Two electrons on a ring with a barrier

Two electrons (ħ = m = 1) move in the continuum on a ring of circumference 16, with −8 ≤ x ≤ 8, in the potential v(x) = χ[−0.5, 0.5], where χ is 1 on its interval and 0 elsewhere. They have the softened Coulomb repulsion w(r) = 1/√(r² + 0.0625) along the chord r = (16/π)|sin(πΔx/16)|. E is the lowest singlet without flux. What does a flux Φ of half a quantum do?

Bounds, including those on w and one-electron levels, are rounded outwards (lower ones down, upper ones up). Gaps come from the printed numbers.

The lowest one-electron levels are:
Φ | orbital | free wavenumber | energy to first order in v | certified at least
0 | 1 | 0 | 0 + 0.063 | 0.016
0 | 2, 3 | ±(1/8)π | 0.077 + 0.063 ± 0.061 | 0.078, 0.148
0 | 4, 5 | ±(1/4)π | 0.308 + 0.063 ± 0.056 | 0.313, 0.412
½ | 1, 2 | ±(1/16)π | 0.019 + 0.063 ± 0.062 | 0.019, 0.065
Dropping w gives E ≥ 2 × 0.016 = 0.032, and w ≥ w(16/π) ≥ 0.196 raises that to 0.228.

A preliminary trial state gives E ≤ 0.32. Bazley's inequality w ≥ P[P(w + c)⁻¹P]⁻¹P − c holds for any projection P and shift c > 0. If P keeps the orbital products with energy under the cutoff 0.32 + c, all others stay at or above 0.32, and a finite matrix gives the bound. For the orbitals (1,1) alone, ⟨w⟩ ≈ 0.666 would become 1/1.863 − 0.15 ≈ 0.387 at c = 0.15. The cutoff 0.47 keeps ten singlets and gives 0.319. The best trial state's main configurations in the first eight orbitals have these uncertified weights.
orbitals | energy | in that matrix's lowest state | in the best trial state
(1,1) | 2 × 0.016 = 0.032 | 0.5467 | 0.5428
(2,2) | 2 × 0.078 = 0.156 | 0.2938 | 0.2962
(1,3) | 0.016 + 0.148 = 0.164 | 0.1415 | 0.1420
(3,3) | 2 × 0.148 = 0.296 | 0.0163 | 0.0169
(2,4) | 0.078 + 0.313 = 0.391 | 0.0012 | 0.0013
(1,5) | 0.016 + 0.412 = 0.428 | 0.0005 | 0.0005
(3,5) | 0.148 + 0.412 = 0.560 | left out | 0.0003
all others | – | under 0.0005 | under 0.0005

Rayleigh–Ritz gives upper bounds, and gaps are relative to w's effect, 0.288.
c | cutoff | states | lower | upper | gap | time
0.15 | 0.47 | 10 | 0.31943 | 0.32006 | 0.22% | 40 ms
1 | 1.32 | 26 | 0.31959 | 0.31974 | 0.052% | 50 ms
3 | 3.32 | 72 | 0.319639 | 0.319684 | 0.016% | 70 ms
10 | 10.32 | 219 | 0.3196549 | 0.3196643 | 0.0033% | 0.13 s
At the fixed cutoff 3.32, c = 0.15 gives 0.319572, c = 1.5 gives 0.319620, c = 3 gives 0.319639 and c = 3.3 gives only the omitted states' 3.32 − 3.3 = 0.02. Altogether 0.3196549 ≤ E ≤ 0.3196643.

The same method encloses the other states.
state | bound without w | main orbitals and weight | lower | upper | minus E
lowest triplet at Φ = 0 | 0.094 | (1,2), 95% | 0.3286142 | 0.3286187 | [0.0089499, 0.0089638]
lowest singlet at Φ = ½ | 0.038 | (1,1), 46% | 0.3280972 | 0.3281045 | [0.0084329, 0.0084496]
lowest triplet at Φ = ½ | 0.084 | (1,2), 95% | 0.3202227 | 0.3202291 | [0.0005584, 0.0005742]
The flux raises the ground state by between 0.0005584 and 0.0005742. The ground state is a singlet at Φ = 0 and a triplet at Φ = ½.

Other repulsions give:
w | ground state at Φ = 0 | at Φ = ½ | shift
0.1/√(r² + 0.0625) | singlet [0.08582, 0.08583] | singlet [0.09477, 0.09478] | [0.00894, 0.00896]
0.25/√(r² + 0.0625) | singlet [0.13732, 0.13734] | singlet [0.14685, 0.14686] | [0.00951, 0.00954]
0.5/√(r² + 0.0625) | singlet [0.20310, 0.20311] | triplet [0.20614, 0.20616] | [0.00303, 0.00306]
1.5/√(r² + 0.0625) | singlet [0.43093, 0.43095] | triplet [0.43108, 0.43110] | [0.00013, 0.00017]